The hyperfine ground state of an organic radical with 16 nuclei

A spin 1/2, S₁, has H = Σ A S₁·I (model values, MHz) with 1 × ¹³C (I = 1/2, A = 40), 6 × ¹H (I = 1/2, A = 30), 3 × ¹⁹F (I = 1/2, A = −8) and 6 × ¹H (I = 1/2, A = −24). Bound the lowest energy E₀.

Bounds are rounded outwards (lower ones down, upper ones up), term by term in the sums for δ. Errors come from the printed bounds.

E₀ is at least the sum of the minima of H's parts, and for spins a ≤ b a dot product lies between −a(b+1) and ab. Nucleus by nucleus, E₀ ≥ −40×(1/2)×(1/2 + 1) − 6×30×(1/2)×(1/2 + 1) − 3×8×(1/2)×(1/2) − 6×24×(1/2)×(1/2) = −207.

Call the groups' total spins S₂ to S₅. A star of bonds has no sign problem, so by Perron–Frobenius the ground state has each at its largest size, K = 1/2 for S₂, 6×1/2 = 3 for S₃, 3×1/2 = 3/2 for S₄ and 6×1/2 = 3 for S₅. Lieb–Mattis gives its total spin, S = |1/2 + 3 − 3/2 − 3 − 1/2| = 3/2. The collinear state gives E₀ ≤ −(1/2)×(40×1/2 + 30×3 + 8×3/2 + 24×3) = −97, and group by group E₀ ≥ −40×(1/2)×(1/2 + 1) − 30×(1/2)×(3 + 1) − 8×(1/2)×(3/2) − 24×(1/2)×3 = −132.

Slice the couplings into nested layers, each with one coupling to a sum of spins S(…):
  10 S₁·S₂ ≥ −10×(1/2)×(1/2 + 1) = −7.5
  30 S₁·S(2,3) ≥ −30×(1/2)×(7/2 + 1) = −67.5
  −8 S₁·S₄ ≥ −8×(1/2)×(3/2) = −6
  −24 S₁·S₅ ≥ −24×(1/2)×3 = −36
So E₀ ≥ −117.

The negative couplings give at least −42, and the positive ones can be treated better. For spin 1/2 and A > 0 the ground state has every group up and the central spin down, mixed with single flip-flops. Its energy is −ΣAK/2 − δ, where the secular equation reads δ = Σ A²K/(2ΣAK + 2δ − A). Here 2ΣAK = 220 and A²K = 40²×1/2 = 800, 30²×3 = 2700. The right side falls with δ, so upper and lower bounds alternate, starting from half the largest A:
  δ ≤ 20 gives δ ≥ 800/220 + 2700/230 ≥ 3.63 + 11.73 = 15.36
  δ ≥ 15.36 gives δ ≤ 800/210.72 + 2700/220.72 ≤ 3.8 + 12.24 = 16.04
  δ ≤ 16.04 gives δ ≥ 800/212.08 + 2700/222.08 ≥ 3.772 + 12.157 = 15.929
  δ ≥ 15.929 gives δ ≤ 800/211.858 + 2700/221.858 ≤ 3.777 + 12.17 = 15.947
So E₀ ≥ −42 − (220/4 + 15.947) = −112.947.

From above, couple spins of sizes a and b to c (a ⊗ b → c), step by step. In a coupled state Sᵢ acts as gᵢS(X) (projection theorem), with g = 1 at first. Joining X to Y adds the energy G times the product S(X)·S(Y), where G = Σ A gᵢgⱼ over the bonds between them:
  Align S(2,3) to 7/2: g = 1/7 for spin 1/2 and 6/7 for spin 3.
  Align S(4,5) to 9/2: g = 1/3 for spin 3/2 and 2/3 for spin 3.
  S₁ with S(2,3), 1/2 ⊗ 7/2 → 3: product (12 − 0.75 − 15.75)/2 = −2.25, G = 40×(1/7) + 30×(6/7) = 220/7, energy −495/7; g scales by (0.75 − 2.25)/12 = −1/8 and 9/8.
  S(1,2,3) with S(4,5), 3 ⊗ 9/2 → 3/2: product (3.75 − 12 − 24.75)/2 = −16.5, G = −8×(−1/8)×(1/3) − 24×(−1/8)×(2/3) = 7/3, energy −38.5.
So E₀ ≤ −495/7 − 38.5 = −1529/14, with S = 3/2.

Diagonalizing 86 states certifies −111.07 ≤ E₀ ≤ −111.06 MHz. Measured from the upper end, and relative to the 14.06 that it gains below the collinear state, the errors are 682% for nuclei, 149% for groups, 42% for layers, 13% for δ and 13% for the coupled state. At total Sᶻ = 3/2, ⟨Sᶻ⟩ ≈ 0.271 for S₁, −0.282 for S₂, −1.714 for S₃, 1.243 for S₄ and 1.982 for S₅.